Sturmian bounds for HeH₈⁹⁺ as a capped square prism

Nuclei 1–4 (charge 1) are at height z = 0.36, 0.42 from the z axis, at azimuths 0°, 90°, 180° and 270°; nuclei 5–8 (charge 1) are at height z = −0.36, 0.42 from the z axis, at azimuths 0°, 90°, 180° and 270°; nucleus 9 (charge 2) is at (0,0,0.84). They are held fixed. An electron in ℝ³, at distances r₁, …, r₉ from them, has H = −½Δ − 1/r₁ − … − 1/r₈ − 2/r₉ in atomic units. We enclose its ground energy E.

Bounds are rounded outwards (lower ones down, upper ones up), and the ratios Mv/v up for E's lower bound and down for its upper one. Gaps and percentages of −E come from the printed bounds.

The point group C₄v makes the sites within {1–4} and {5–8} equivalent. The table gives the distances Rᵢⱼ, the potential of the other charges Zⱼ, and ⟨H⟩ (rounded up) in each nucleus's own 1s orbital. Distances, overlaps and matrices are shown rounded, but used unrounded.
site | to 1–4 | to 5–8 | to 9 | Σ Zⱼ/Rᵢⱼ | 1s energy
1 | 0.594 (×2), 0.84 | 0.72, 0.933 (×2), 1.11 | 0.638 | 12.1 | −7.73
5 | 0.72, 0.933 (×2), 1.11 | 0.594 (×2), 0.84 | 1.27 | 10.6 | −7.32
9 | 0.638 (×4) | 1.27 (×4) | – | 9.42 | −10.2
Site 9 gives E ≤ −10.2, and merging all 10 units of charge gives E ≥ −50.

In the inner product of −½Δ + k²/2, k/rᵢ = Σₙ Pᵢₙ/n, where Pᵢₙ projects on the n² Sturmians of shell n about site i (hydrogen orbitals, all with exponent k). So H ≥ −k²/2 exactly when K = Σ ZᵢPᵢₙ/n is at most k (Birman–Schwinger). Past shell N, replacing 1/n by 1/(N+1) raises K and gives a lower bound on E, while replacing it by 0 gives an upper bound. As Σₙ Pᵢₙ = 1, either leaves a finite matrix.

For N = 1, K ≤ 5 + ½Σ ZᵢPᵢ₁, and that sum's nonzero eigenvalues are those of Mᵢⱼ = S(Rᵢⱼ)Zⱼ, with the overlap S(R) = (1+kR)e^(−kR). For a positive v, the top one lies between the least and greatest (Mv)ᵢ/vᵢ (Collatz–Wielandt). At k = 6.1, S(0.594) = 0.123, S(0.638) = 0.10, S(0.72) = 0.067, S(0.84) = 0.036, S(0.933) = 0.023, S(1.11) = 0.0091 and S(1.27) = 0.0038. Here are M, with its columns summed over equivalent sites, and a v:
M | 1–4 | 5–8 | 9 | v | Mv/v
1 | 1.283 | 0.121 | 0.200 | 1 | 2.004
5 | 0.121 | 1.283 | 0.008 | 1 | 1.427
9 | 0.400 | 0.015 | 2 | 3 | 2.139
So K ≤ 5 + 2.139/2 ≤ 6.1, and E ≥ −18.605.
For the upper bound, K ≥ Σ ZᵢPᵢ₁. At k = 3.35, S(0.594) = 0.409, S(0.638) = 0.370, S(0.72) = 0.306, S(0.84) = 0.229, S(0.933) = 0.181, S(1.11) = 0.116 and S(1.27) = 0.074. Here are M, with its columns summed over equivalent sites, and a v:
M | 1–4 | 5–8 | 9 | v | Mv/v
1 | 2.046 | 0.783 | 0.741 | 5 | 3.404
5 | 0.783 | 2.046 | 0.149 | 3 | 3.649
9 | 1.481 | 0.297 | 2 | 6 | 3.382
So K reaches 3.382 ≥ 3.35, and E ≤ −5.61125.

More shells, with k tuned, give these bounds in interval arithmetic. Only functions invariant under C₄v are needed, as the ground state is positive.
N | functions | tail 10/(N+1) | lower | upper | gap/(−E) | time
1 | 3 | 5 | −18.4 | −5.7 | 100% | 30 ms
2 | 11 | 10/3 | −13.5 | −9.6 | 31% | 20 ms
3 | 26 | 5/2 | −12.84 | −11.89 | 7.5% | 30 ms
4 | 50 | 2 | −12.74 | −12.51 | 1.8% | 30 ms
6 | 136 | 10/7 | −12.703 | −12.658 | 0.35% | 50 ms
8 | 286 | 10/9 | −12.695 | −12.675 | 0.16% | 0.1 s
12 | 852 | 10/13 | −12.6897 | −12.6829 | 0.054% | 1.2 s
16 | 1892 | 10/17 | −12.6884 | −12.6852 | 0.025% | 7.3 s
From N = 8 to 16 the gap falls like N^−2.6. The upper bound passes site 9's −10.2 by N = 3. An uncertified Ritz calculation in 432 Gaussians gives −12.6869.

A cut only misprices the weight beyond it. Here, uncertified, are the N = 16 trial state's weights ⟨Pᵢₙ⟩ in percent, the Gaussians' ⟨1/rᵢ⟩ = −∂E/∂Zᵢ, and the same derivative of the N = 2 lower bound.
site | n=1 | 2 | 3 | 4 | 5 | n>5 | ⟨1/rᵢ⟩ | at N=2
1 | 25.1 | 47.3 | 24.2 | 2.0 | 0.7 | 0.7 | 1.82 | 2.00
5 | 8.1 | 27.1 | 36.8 | 20.0 | 4.8 | 3.2 | 1.28 | 1.45
9 | 26.3 | 38.1 | 26.8 | 7.0 | 1.1 | 0.7 | 1.79 | 2.69
So ⟨−½Δ⟩ ≈ −12.69 + 4×1.82 + 4×1.28 + 2×1.79 ≈ 3.3. Cutting only some sites from 12 shells to 2 drops the lower bound from −12.69 to −13.24 for {5–8} (4.3% of −E), −12.76 for {1–4} (0.55%) and −12.76 for {9} (0.55%).

Taking one nucleus away, with the others fixed, releases its repulsion less the rise in E:
removed | N | new E | repulsion lost | net energy released
1 | 8 | [−11.007, −10.988] | [12.1289, 12.1290] | [10.428, 10.451]
5 | 8 | [−11.500, −11.480] | [10.5662, 10.5663] | [9.357, 9.382]
9 | 16 | [−9.8574, −9.8559] | [18.8353, 18.8354] | [16.0028, 16.0076]
Losing nucleus 9 provably releases most among these.